Proving Temple's hypothesis for ¹A₁, ³B₂ and ¹B₂ in Li₂H₂⁶⁺ (R × 2R rectangle, R = 1.25 bohr)

Two electrons move in the continuum around fixed nuclei: Li(1), Li(2), H(1) and H(2) go round a rectangle, whose side Li(1)–Li(2) is R and whose side Li(2)–H(1) is 2R, where R = 1.25. In atomic units Ĥ = h₁ + h₂ + 1/r₁₂, with h = −∇²/2 − 3/r_Li(1) − 3/r_Li(2) − 1/r_H(1) − 1/r_H(2). Energies omit the nuclear repulsion, 1/1.25 + 9/1.25 + 2·3/2.5 + 2·3/2.795 ≈ 12.547. The point group is C2v, with Li(1) at (0, −0.63, −0.63), Li(2) at (0, 0.63, −0.63), H(1) at (0, 0.63, 1.88) and H(2) at (0, −0.63, 1.88). In each of the sectors ¹A₁ (totally symmetric), ³B₂ (transforming like y) and ¹B₂, the levels are E₀ ≤ E₁ ≤ …, with each multiplet counted once. How much repulsion must a bound on E₁ keep for Temple's inequality to bound E₀?

Bounds are rounded outwards (lower ones and ρ down, upper ones up). Gaps and widths come from the printed numbers, and the gaps are rounded up.

For a normalized ψ of K symmetrized correlated Gaussians, λ = ⟨Ĥ⟩ is an upper bound and r = (Ĥ − λ)ψ is the residual. If λ < ρ ≤ E₁, then (Ĥ − E₀)(Ĥ − ρ) ≥ 0, which gives Temple's E₀ ≥ λ − ‖r‖²/(ρ − λ). Even with half its kinetic energy, h is certified to stay above −14.2. So with T the electrons' kinetic energy and any s > 0, Ĥ + c ≥ (T + s)/2 for c = 28.4 + s/2. Dividing the product by Ĥ + c discounts the residual's short wavelengths, and gives the weighted bound E₀ ≥ λ − μ(ρ + c)/(ρ − λ) for a certified μ ≥ 2⟨r|(T + s)⁻¹|r⟩. Both norms are rounded up far enough to cover the rounding of λ.

The states of h below −1.56 are counted by the eigenvalues above 1 of its Birman–Schwinger kernel. Expanding that in 2024 Sturmians, with a bound on the rest, shows that eigenvalue number 28 is at most 0.979, so there are only 27: 11×a₁ + 7×b₂ + 6×b₁ + 3×a₂. Gaussian orbitals |i⟩ approximate those, and 4×a₁ + b₁ + 2×b₂ + a₂ more, marked °, allow for correlation. Bounds on their residuals prove h ≥ Σ eᵢ|i⟩⟨i| − 1.56(1 − P), where P projects on all 35. These are the main ones used below, with their radius about the centre of charge, their mean inverse distance from each kind of centre (which shows where they sit) and their e:

orbital | √⟨r²⟩ | ⟨1/r_Li(1)⟩ | ⟨1/r_H(1)⟩ | e
1a₁ | 0.968 | 1.89 | 0.38 | −8.150
1b₂ | 1.05 | 2.03 | 0.38 | −7.053
2a₁ | 1.35 | 0.78 | 0.64 | −4.226
2b₂ | 1.8 | 0.64 | 0.59 | −3.142
5a₁ | 1.9 | 0.75 | 0.63 | −3.134
3b₂ | 2.2 | 0.71 | 0.32 | −2.754
4b₂ | 2.3 | 0.51 | 0.75 | −2.330
5b₂ | 3.1 | 0.41 | 0.36 | −1.819
9b₂° | 2.2 | 1.48 | 0.33 | −0.343

Without repulsion a configuration has its bare energy, the sum of its e. A state with an electron outside P is only known to lie above −8.150 − 1.56 = −9.710, a ceiling on every bound from these orbitals. Bazley's projection restores part of the repulsion: by Cauchy–Schwarz, 1/r₁₂ is at least the operator that is (Q r₁₂ Q)⁻¹ on a set Q of configurations and 0 elsewhere, so that replacement lowers every level. A bound is set either by an eigenvalue of the matrix inside Q or by something left outside. Q starts from the lowest two configurations. Each later step adds the lowest one outside if that holds the bound down, and otherwise the one that gains most at that step. The first few give a certificate: with their bare energies D on a diagonal and a rounded matrix M ≥ Q r₁₂ Q, completing squares in D + M⁻¹ − x leaves as many negative ones as there are eigenvalues below x. That is done with the exact M⁻¹ and shown rounded, without terms under 0.0005, and rounding M and x can leave it a little below the table's row for the same configurations. The conclusions use each table's last row, and not these short certificates. Each table also shows how far below λ the two bounds on E₀ fall with that ρ, rounded up.

¹A₁ has 15·16/2 (a₁⊗a₁) + 9·10/2 (b₂⊗b₂) + 7·8/2 (b₁⊗b₁) + 4·5/2 (a₂⊗a₂) = 203 configurations. With K = 256 (85 s), λ = −15.0423815, ‖r‖² = 0.320, s = 5, c = 30.9 and μ = 1.59×10⁻⁶.

added to Q | its bare energy | ρ set by | ρ | ρ − λ | Temple gap | weighted gap
nothing |  | (1b₂)² | −14.106 | 0.9363815 | 0.342 | 0.0000286
(1a₁)² | −8.150 − 8.150 = −16.300 | (1b₂)² | −14.106 | 0.9363815 | 0.342 | 0.0000286
(1b₂)² | −7.053 − 7.053 = −14.106 | Q's matrix | −13.011 | 2.0313815 | 0.158 | 0.0000141
1b₂ 3b₂ | −7.053 − 2.754 = −9.807 | Q's matrix | −12.997 | 2.0453815 | 0.157 | 0.0000140
1b₂ 9b₂° | −7.053 − 0.343 = −7.396 | Q's matrix | −12.984 | 2.0583815 | 0.156 | 0.0000139
1b₂ 2b₂ | −7.053 − 3.142 = −10.195 | Q's matrix | −12.972 | 2.0703815 | 0.155 | 0.0000138
1a₁ 5a₁ | −8.150 − 3.134 = −11.284 | Q's matrix | −12.961 | 2.0813815 | 0.154 | 0.0000138
all 203 |  | Q's matrix | −12.822 | 2.2203815 | 0.145 | 0.0000130

Dropping the repulsion already gives ρ > λ. For the first three, with x = −12.999:

rows of M | rows of M⁻¹, to four decimals | diagonal of D + M⁻¹ − x
0.961  −0.323  −0.006 | 1.1597  0.3539  0.0325 | −2.1413
−0.323  1.073  −0.159 | 0.3539  1.0514  0.0871 | −0.0556
−0.006  −0.159  1.943 | 0.0325  0.0871  0.5219 | 3.7139

The quadratic form is about 3.714(v₃ + 0.009v₁ + 0.023v₂)² − 2.142(v₁ − 0.165v₂)² + 0.0006v₂². Outside Q nothing is below 1a₁ 2a₁ at −12.376, so E₁ ≥ −12.999, against the table's −12.997.

³B₂ has 15·9 (a₁⊗b₂) + 7·4 (b₁⊗a₂) = 163 configurations. With K = 128 (28 s), λ = −14.3804165, ‖r‖² = 0.424, s = 5, c = 30.9 and μ = 3.44×10⁻⁶.

added to Q | its bare energy | ρ set by | ρ | ρ − λ | Temple gap | weighted gap
nothing |  | 1a₁ 2b₂ | −11.292 | 3.0884165 | 0.138 | 0.0000219
1a₁ 1b₂ | −8.150 − 7.053 = −15.203 | 1a₁ 2b₂ | −11.292 | 3.0884165 | 0.138 | 0.0000219
1a₁ 2b₂ | −8.150 − 3.142 = −11.292 | 1b₂ 2a₁ | −11.279 | 3.1014165 | 0.137 | 0.0000218
1b₂ 2a₁ | −7.053 − 4.226 = −11.279 | 1a₁ 3b₂ | −10.904 | 3.4764165 | 0.122 | 0.0000198
1a₁ 3b₂ | −8.150 − 2.754 = −10.904 | Q's matrix | −10.817 | 3.5634165 | 0.119 | 0.0000194
1a₁ 4b₂ | −8.150 − 2.330 = −10.480 | Q's matrix | −10.810 | 3.5704165 | 0.119 | 0.0000194
1a₁ 5b₂ | −8.150 − 1.819 = −9.969 | Q's matrix | −10.805 | 3.5754165 | 0.119 | 0.0000194
all 163 |  | Q's matrix | −10.783 | 3.5974165 | 0.118 | 0.0000193

Dropping the repulsion already gives ρ > λ. For the first three, with x = −10.818:

rows of M | rows of M⁻¹, to four decimals | diagonal of D + M⁻¹ − x
1.347  −0.099  0.024 | 0.7451  0.0352  −0.0073 | −3.6399
−0.099  2.060  −0.161 | 0.0352  0.4908  0.0465 | 0.0168
0.024  −0.161  1.682 | −0.0073  0.0465  0.5991 | 0.1381

The quadratic form is about −3.640(v₁ − 0.010v₂ + 0.002v₃)² + 0.138(v₃ + 0.336v₂)² + 0.0015v₂². Outside Q nothing is below 1a₁ 3b₂ at −10.904, so E₁ ≥ −10.904.

¹B₂ has 15·9 (a₁⊗b₂) + 7·4 (b₁⊗a₂) = 163 configurations. With K = 256 (93 s), λ = −13.3928977, ‖r‖² = 0.304, s = 5, c = 30.9 and μ = 2.70×10⁻⁶.

added to Q | its bare energy | ρ set by | ρ | ρ − λ | Temple gap | weighted gap
nothing |  | 1a₁ 2b₂ | −11.292 | 2.1008977 | 0.145 | 0.0000252
1a₁ 1b₂ | −8.150 − 7.053 = −15.203 | 1a₁ 2b₂ | −11.292 | 2.1008977 | 0.145 | 0.0000252
1a₁ 2b₂ | −8.150 − 3.142 = −11.292 | 1b₂ 2a₁ | −11.279 | 2.1138977 | 0.144 | 0.0000251
1b₂ 2a₁ | −7.053 − 4.226 = −11.279 | 1a₁ 3b₂ | −10.904 | 2.4888977 | 0.123 | 0.0000217
1a₁ 3b₂ | −8.150 − 2.754 = −10.904 | Q's matrix | −10.822 | 2.5708977 | 0.119 | 0.0000211
1a₁ 4b₂ | −8.150 − 2.330 = −10.480 | Q's matrix | −10.816 | 2.5768977 | 0.118 | 0.0000211
1a₁ 5b₂ | −8.150 − 1.819 = −9.969 | Q's matrix | −10.811 | 2.5818977 | 0.118 | 0.0000211
all 163 |  | Q's matrix | −10.789 | 2.6038977 | 0.117 | 0.0000209

Dropping the repulsion already gives ρ > λ. For the first three, with x = −10.822:

rows of M | rows of M⁻¹, to four decimals | diagonal of D + M⁻¹ − x
0.701  −0.111  −0.053 | 1.4442  0.0843  0.0570 | −2.9368
−0.111  2.049  −0.219 | 0.0843  0.4999  0.0684 | 0.0299
−0.053  −0.219  1.667 | 0.0570  0.0684  0.6107 | 0.1537

The quadratic form is about −2.937(v₁ − 0.029v₂ − 0.019v₃)² + 0.155(v₃ + 0.452v₂)² + 0.0007v₂². Outside Q nothing is below 1a₁ 3b₂ at −10.904, so E₁ ≥ −10.904.

Below, E₀ is enclosed by λ and the smallest gap. Separate Ritz calculations bound E₁ from above. The width of E₀'s enclosure is given relative to the ionization energy (the ion's ground energy, from a separate trial function, less this level's upper bound: −8.145 + 15.042 = 6.897 for ¹A₁, −8.145 + 14.380 = 6.235 for ³B₂, −8.145 + 13.392 = 5.247 for ¹B₂).

sector | leading configurations of E₀ → E₁ (uncertified) | E₀ | width | E₁ | E₁ − E₀
¹A₁ | (1a₁)² (94%) → (1b₂)² (92%) | [−15.0423945, −15.0423815] | 0.00019% | [−12.822, −12.678] | [2.220, 2.365]
³B₂ | 1a₁ 1b₂ (over 99%) → 1a₁ 2b₂ (85%) | [−14.3804358, −14.3804165] | 0.00031% | [−10.783, −10.765] | [3.597, 3.616]
¹B₂ | 1a₁ 1b₂ (97%) → 1a₁ 2b₂ (73%) | [−13.3929186, −13.3928977] | 0.00040% | [−10.789, −10.771] | [2.603, 2.622]

The second Ritz value of ψ's Gaussians, −10.645 in ³B₂ and −10.655 in ¹B₂, is above E₁ and would be a false ρ. The lowest triplet is ³B₂, as the same methods give ³A₁ ≥ −11.733, ³B₁ ≥ −11.376 and ³A₂ ≥ −10.385.